Which of P, Q, G, T1 and T2 are needed: one C–F σ bond and two lone pairs of the molecule O=NCF

The molecule CH₂FNO (SMILES O=NCF). Its heavy atoms lie in the xy plane. Bond lengths in Å: C–F 1.36. We keep 6 electrons in 7 localized RHF/6-31G* orbitals, and freeze the other 26. Filled in the mean field: 1 = σ(C–F), 2 = p(F), 3 = pz(F). Empty: 4 = σ*(C–F), 5 = outer pz(F), 6 = outer p(F), 7 = outer hybrid(F). Outer orbitals lie beyond the valence shells.

H = Σ h_pq E_pq + ½ Σ (pq|rs)(E_pq E_rs − δ_qr E_ps), where E_pq = a_p†a_q + b_p†b_q, and a and b annihilate up and down electrons. Our bounds are for this finite model, defined by these rounded integrals, with h_pq = h_qp, (pq|rs) = (qp|rs) = (rs|pq) and all others zero. Repulsion integrals under 15 were replaced by their mean field. All energies are in millihartree.
h11 = −4936, h22 = −4538, h33 = −4553, h44 = −3022, h55 = −2365, h66 = −2355, h77 = −1765, h12 = 5, h14 = 882, h17 = −549, h26 = 983, h35 = 987, h46 = −15, h47 = 672, h67 = −9
(11|11) = 929, (11|22) = 747, (11|33) = 749, (11|44) = 715, (11|55) = 625, (11|66) = 623, (11|77) = 645, (22|22) = 886, (22|33) = 803, (22|44) = 575, (22|55) = 673, (22|66) = 730, (22|77) = 633, (33|33) = 897, (33|44) = 577, (33|55) = 737, (33|66) = 673, (33|77) = 634, (44|44) = 658, (44|55) = 507, (44|66) = 504, (44|77) = 520, (55|55) = 653, (55|66) = 591, (55|77) = 557, (66|66) = 647, (66|77) = 556, (77|77) = 569
(12|12) = 70, (13|13) = 69, (14|14) = 181, (15|15) = 20, (16|16) = 20, (17|17) = 89, (23|23) = 44, (24|24) = 25, (25|25) = 19, (26|26) = 173, (27|27) = 26, (34|34) = 25, (35|35) = 175, (36|36) = 19, (37|37) = 24, (45|45) = 22, (46|46) = 22, (47|47) = 91, (56|56) = 29, (57|57) = 30, (67|67) = 32
(11|14) = −145, (11|17) = 134, (11|26) = −173, (11|35) = −174, (11|47) = −184, (22|14) = −199, (22|17) = 103, (22|26) = −233, (22|35) = −209, (22|47) = −157, (33|14) = −202, (33|17) = 105, (33|26) = −210, (33|35) = −238, (33|47) = −158, (44|14) = −28, (44|17) = 93, (44|26) = −116, (44|35) = −116, (44|47) = −98, (55|14) = −147, (55|17) = 81, (55|26) = −158, (55|35) = −171, (55|47) = −122, (66|14) = −147, (66|17) = 80, (66|26) = −169, (66|35) = −159, (66|47) = −122, (77|14) = −140, (77|17) = 82, (77|26) = −124, (77|35) = −125, (77|47) = −116
(12|16) = −17, (12|24) = −32, (12|46) = 33, (12|67) = −38, (13|15) = −17, (13|34) = −32, (13|45) = 34, (13|57) = −37, (14|17) = −86, (14|26) = 107, (14|35) = 108, (14|47) = 98, (15|34) = 19, (15|37) = −16, (16|24) = 19, (16|27) = −16, (17|26) = −85, (17|35) = −85, (17|47) = −74, (23|56) = 30, (24|46) = −16, (24|67) = 16, (25|36) = 19, (26|35) = 136, (26|47) = 83, (34|45) = −16, (34|57) = 17, (35|47) = 84, (45|57) = −19, (46|67) = −19

We want the energy E of the lowest singlet to within 0.7. In which order should the standard conditions be added, and which make others redundant? The variational 2-RDM (two-electron reduced density matrix) lower bound, or bootstrap, is a semidefinite program. Its unknowns are the one- and two-body moments (expectation values), and it minimizes ⟨H⟩ under conditions that the true state meets. The moments that it finds, the minimizer, need not be those of any state. They can be taken real, and averaged over spin rotations and the changes of orbitals' signs that leave H unchanged. They obey the sum rules ⟨N⟩ = 6, ⟨E_pq N⟩ = 6⟨E_pq⟩ and ⟨S²⟩ = 0, with ⟨b_p†a_q S₊⟩ = 0 since S₊ = Σ a_p†b_p annihilates a singlet. The usual conditions are ⟨O†O⟩ ≥ 0 for every O that removes two electrons (the P condition), adds two (Q) or moves one (G), and each splits into a singlet and a triplet block by the spin of O. We start with P alone. We leave aside doublet T2, which is by far the largest block. At each step we try several further conditions, and keep the cheapest that meets the target, or else the cheapest that gains at least half as much as the best.

For orbital 1, say, α1 = a1†a1, β1 = b1†b1, α1′ = 1 − α1, n1 = E11, m1 = 2 − n1, S1 is its spin, and z1, s1 and d1 project on zero, single and double occupation. A configuration lists the number of electrons in each orbital. The upper bound comes from a trial state, here the lowest singlet eigenvector, at −16590.094. Its main configurations, with their weights rounded down, are 2220000 97.9%, 0222000 0.45%, 2110110 0.35%, 1211100 0.25%, 1121010 0.25%, 2200200 0.20%. Numbers are computed in floating point unless they are called proved. Proved bounds are rounded outwards. Unproved energies and gains can be off by 1 in their last digit, as we round them so that they add up. Working uses the printed numbers, an expectation value given without working uses the unrounded moments, and a 0 may be a small number rounded.

Step 1. P alone gives −17909.711, which leaves a gap of 1319.617. We show a few of the moments, rounded, in units of 10⁻³. We mostly pick ones that differ a lot from the trial state's, or that a test below depends on.
moment | meaning | trial state | minimizer
m1 | holes in σ(C–F) | 18 | −816
m2 | holes in p(F) | 12 | 2000
m1m3 | holes in σ(C–F) times holes in pz(F) | 4 | 6605
m1n4 | holes in σ(C–F) times electrons in σ*(C–F) | 25 | 336
S1·S3 | spin correlation of σ(C–F) and pz(F) | −1 | −2093
E41E53 | electrons from σ(C–F) to σ*(C–F) and from pz(F) to outer pz(F) | −98 | −2646
E71E53 | electrons from σ(C–F) to outer hybrid(F) and from pz(F) to outer pz(F) | 54 | 1028
Against the trial state, the minimizer changes the terms of H that move no electrons by −513.76. Among the others, it saves most on moving two electrons from σ(C–F) and pz(F) to σ*(C–F) and outer pz(F) (−531.05), then two electrons from σ(C–F) and pz(F) to outer pz(F) and outer hybrid(F) (−159.40).
With K = n4 + n5 + n6 + n7 electrons excited, ⟨K(K − 1)⟩/⟨K⟩ would be 1 for double excitations alone. It is 1.04 in the trial state and 3.56 in the minimizer, whose excitations come in larger bunches.

To find the numbered tests, we scan thousands of simple inequalities at the minimizer, and pick a few that it breaks, favouring short ones with a large estimated gain.

(1) This tests a diagonal element of G on σ(C–F), with u = α1′.
⟨u†u⟩ = ⟨α1′⟩ = −408, which is impossible. The trial state gives 9.1.

(2) This tests a diagonal element of Q on σ(C–F) and σ*(C–F), with u = a1†b4†.
⟨u†u⟩ = ⟨α1′β4′⟩ = ⟨α1′ − α1′β4⟩ = −408 − 84 = −492, which is impossible. The trial state gives 3.8.

Erdahl's T1 condition is ⟨O†O + OO†⟩ ≥ 0 for any sum O of products of three annihilators. The three-body terms cancel. T2 is like T1, but for products of a creator followed by two annihilators. Doublet or quartet limits O to that spin.
A condition's cost is its number of Lagrange multipliers: one for an equation or inequality, and r(r + 1)/2 for each spin block with r rows, which makes 3724 for P, Q and G. Its least eigenvalue is that of its matrix at the current minimizer, in the moments' units, with a row for each distinct product of operators. Its gain is the rise in the bound when we add it and solve again.
condition | cost | least eigenvalue | gain
singlet Q | 406 | −1902 | 947.093
triplet Q | 231 | −500 | 735.060
singlet G | 1225 | −5804 | 1308.298
triplet G | 1225 | −2902 | 966.206
doublet T1 | 6328 | −1951 | 1213.490
quartet T1 | 630 | −500 | 869.580
quartet T2 | 10878 | −2902 | 1213.469
We keep triplet Q, and the gap falls to 584.557.

Step 2.
moment | meaning | trial state | minimizer
z2 | p(F) empty | 2 | 997
S1·S2 | spin correlation of σ(C–F) and p(F) | −1 | 706
S1·S3 | spin correlation of σ(C–F) and pz(F) | −1 | −1043
E21² | a pair from σ(C–F) to p(F) | 2 | −2029
E41E53 | electrons from σ(C–F) to σ*(C–F) and from pz(F) to outer pz(F) | −98 | −979
⟨K(K − 1)⟩/⟨K⟩ is 3.74, against 1.04 in the trial state.

(3) This tests the amplitude for moving a pair from σ(C–F) to p(F) with the Q operators u = a1†b1†, v = a2†b2† and w = a3†b3†.
⟨u†u⟩ = ⟨α1′β1′⟩ = −203, which is already impossible
⟨v†v⟩ = ⟨α2′β2′⟩ = 997
⟨w†w⟩ = ⟨α3′β3′⟩ = −216, which is already impossible
⟨u†v⟩ = ⟨a2†b2†b1a1⟩ = −1014
⟨u†w⟩ = ⟨a3†b3†b1a1⟩ = −380
⟨v†w⟩ = ⟨a3†b3†b2a2⟩ = 74
For O = 2u + v + w, ⟨O†O⟩ = 4(−203) + 997 + (−216) + 4(−1014) + 4(−380) + 2(74) = −5459, which is impossible. The trial state gives 38.

(4) The spin of outer hybrid(F) can couple to p(F) only while that holds one electron, and S2·S7 is −¾ in a singlet and ¼ in a triplet. So S2·S7 ≥ −¾ s2.
⟨¾ s2 + S2·S7⟩ = ¾(−1879) + 2 ≈ −1407, which is impossible. The trial state gives 5.4.

condition | cost | least eigenvalue | gain
singlet Q | 406 | −915 | 230.219
singlet G | 1225 | −1495 | 573.876
triplet G | 1225 | −1398 | 231.224
doublet T1 | 6328 | −950 | 478.430
quartet T1 | 630 | −101 | 134.840
quartet T2 | 10878 | −1404 | 478.422
We keep singlet G, and the gap falls to 10.681.

Step 3. The unit is now 10⁻⁴.
moment | meaning | trial state | minimizer
m1m3 | holes in σ(C–F) times holes in pz(F) | 38 | 142
S1·S2 | spin correlation of σ(C–F) and p(F) | −10 | −46
S1·S3 | spin correlation of σ(C–F) and pz(F) | −10 | −50
E31² | a pair from σ(C–F) to pz(F) | 23 | −78
E41² | a pair from σ(C–F) to σ*(C–F) | −1358 | −1802
⟨K(K − 1)⟩/⟨K⟩ is 1.89, against 1.04 in the trial state.

(5) This tests the amplitude for moving a pair from σ(C–F) to σ*(C–F) with the Q operators u = a1†b1†, v = a3†b3† and w = a4†b4†.
⟨u†u⟩ = ⟨α1′β1′⟩ = 22
⟨v†v⟩ = ⟨α3′β3′⟩ = 27
⟨w†w⟩ = ⟨α4′β4′⟩ = ⟨1 − α4 − β4 + α4β4⟩ = 10000 − 100 − 100 + 90 = 9890
⟨u†v⟩ = ⟨a3†b3†b1a1⟩ = −39
⟨u†w⟩ = ⟨a4†b4†b1a1⟩ = −901
⟨v†w⟩ = ⟨a4†b4†b3a3⟩ = −152
For O = 11u + 5v + w, ⟨O†O⟩ = 121(22) + 25(27) + 9890 + 110(−39) + 22(−901) + 10(−152) = −12405, which is impossible. The trial state gives 2337.

(6) An orbital that is empty or doubly occupied acts as a spin ½ (Anderson's pseudospin), which adding a pair flips. W = ¼[(n1 − 1)(n3 − 1) − (E13² + E31²)] is a product of the pseudospins of σ(C–F) and pz(F). It is ¼ or −¾ if neither is singly occupied, and otherwise 0. So W ≤ ¼(1 − s1).
⟨¼(1 − s1) − W⟩ = ⟨¼ m3 + ½ z1 − ¼ m1m3 + ½ E31²⟩ = ¼(155) + ½(22) − ¼(142) + ½(−78) = −24.75, which is impossible. The trial state gives 60.

condition | cost | least eigenvalue | gain
singlet Q | 406 | −171 | 3.323
triplet G | 1225 | −84 | 5.638
doublet T1 | 6328 | −166 | 8.775
quartet T1 | 630 | −2.8 | 0.103
quartet T2 | 10878 | −102 | 9.226
The last addition has cut the gain of quartet T1 from 134.840 to 0.103. We keep triplet G, and the gap falls to 5.043.

Step 4.
moment | meaning | trial state | minimizer
d4 | σ*(C–F) doubly occupied | 50 | 75
d5 | outer pz(F) doubly occupied | 22 | 36
m1m3 | holes in σ(C–F) times holes in pz(F) | 38 | 82
E32² | a pair from p(F) to pz(F) | 14 | −20
E41² | a pair from σ(C–F) to σ*(C–F) | −1358 | −1565
Against the trial state, the minimizer changes the terms of H that move no electrons by +6.64. Among the others, it saves most on moving a pair from σ(C–F) to σ*(C–F) (−3.74), then a pair from p(F) to outer p(F) (−2.91), then a pair from pz(F) to outer pz(F) (−2.90).
⟨K(K − 1)⟩/⟨K⟩ is 1.38, against 1.04 in the trial state.

(7) W = 5 S3·S5 − 3 S1·S5 vanishes unless outer pz(F) has an unpaired electron. If only orbital 3 has one too, W ≥ −15/4, and if only 1 has, W ≥ −¾. If both have, W is ½ in the quartet and −4 or 3 in the doublets. So W ≥ −4 s5.
⟨4 s5 + 5 S3·S5 − 3 S1·S5⟩ = 4(53) + 5(−47) − 3(10) = −53, which is impossible. The trial state gives 19.7.

(8) This tests the amplitude for moving two electrons from p(F) and outer pz(F) to pz(F) and outer p(F) with the T1 operators u = a3b3a5, v = a2a3b6 and w = a2b2a5, writing (u,v) for ⟨u†v + vu†⟩.
(u,u) = ⟨α3β3α5 + α3′β3′α5′⟩ = ⟨α5 + α3′β3′ − α3′α5 − β3′α5⟩ = 62 + 22 − 62 − 31 = −9, which is already impossible
(v,v) = ⟨α2α3β6 + α2′α3′β6′⟩ = ⟨β6 + α2′α3′ − α2′β6 − α3′β6⟩ = 61 + 10 − 30 − 15 = 26
(w,w) = ⟨α2β2α5 + α2′β2′α5′⟩ = ⟨α5 + α2′β2′ − α2′α5 − β2′α5⟩ = 62 + 22 − 12 − 15 = 57
(u,v) = ⟨a2†b6†b3a5⟩ = −8
(u,w) = ⟨a3†b3†b2a2⟩ = −10
(v,w) = ⟨−a3†b6†b2a5⟩ = −42
For O = 4u + 3v + 2w, (O,O) = 16(−9) + 9(26) + 4(57) + 24(−8) + 16(−10) + 12(−42) = −538, which is impossible. The trial state gives 137.

condition | cost | least eigenvalue | gain
singlet Q | 406 | −107 | 2.947
doublet T1 | 6328 | −102 | 3.747
quartet T1 | 630 | −3.1 | 0.139
quartet T2 | 10878 | −42 | 3.721
We keep singlet Q, and the gap falls to 2.096.

Step 5. The unit is now 10⁻⁵.
moment | meaning | trial state | minimizer
n4 | electrons in σ*(C–F) | 1605 | 1796
m1n4 | holes in σ(C–F) times electrons in σ*(C–F) | 2545 | 2965
m1n7 | holes in σ(C–F) times electrons in outer hybrid(F) | 379 | 430
S2·S3 | spin correlation of p(F) and pz(F) | −70 | −125
E41² | a pair from σ(C–F) to σ*(C–F) | −13582 | −15177

(9) This tests a diagonal element of T1 on σ(C–F), σ*(C–F) and outer hybrid(F), with u = a1a4a7.
(u,u) = ⟨α1α4α7 + α1′α4′α7′⟩ = ⟨α1′ − α1′α4 − α1′α7 + α4α7⟩ = 955 − 842 − 146 + 17 = −16, which is impossible. The trial state gives 23.1.

(10) X = n4 + n7 − m1, the electrons in σ(C–F), σ*(C–F) and outer hybrid(F) less 2, takes integer values, so X² ≥ X.
⟨X⟩ = ⟨n4 + n7 − m1⟩ = 1796 + 315 − 1909 = 202
⟨X²⟩ = ⟨m1 + n4 + n7 + 2 z1 + 2 d4 + 2 d7 − 2 m1n4 − 2 m1n7 + 2 n4n7⟩ = 1909 + 1796 + 315 + 2(667) + 2(598) + 2(54) − 2(2965) − 2(430) + 2(112) = 92
⟨½X(X − 1)⟩ = ½(92) − ½(202) = −55, which is impossible. The trial state gives 52.

condition | cost | least eigenvalue | gain
doublet T1 | 6328 | −77 | 0.829
quartet T1 | 630 | −35 | 0.245
quartet T2 | 10878 | −67 | 0.985
The last addition has raised the gain of quartet T1 from 0.139 to 0.245. We keep doublet T1, and the gap falls to 1.267.

We stop here, at our limit of five steps.

The bound falls short of the target.

T2′ extends T2 by letting each of its two squares add its own single annihilators, on any of the same orbitals, to O.
We are left with singlet P, triplet P, triplet Q, singlet G, triplet G, singlet Q and doublet T1, which cost 10052 and leave 1.267. For comparison, P, Q and G leave 2.096, and all nine blocks leave 0.996. Adding all of T2′ to those, at a cost of 74781, would leave 0.088.

For the conditions that we kept, the Lagrange multipliers write H as a constant plus terms with nonnegative expectation values (a sum-of-squares certificate, too long to print). Rounding them and the trial state, checking in exact arithmetic and rounding the result outwards proves −16591.361 ≤ E ≤ −16590.093.
Evaluating the certificate in the trial state shows where the remaining gap is, rounded so as to add up: 0.067 in singlet P, 0.044 in triplet P, 0.681 in singlet G, 0.049 in triplet G, 0.022 in singlet Q and 0.404 in doublet T1. The other condition has under 0.001.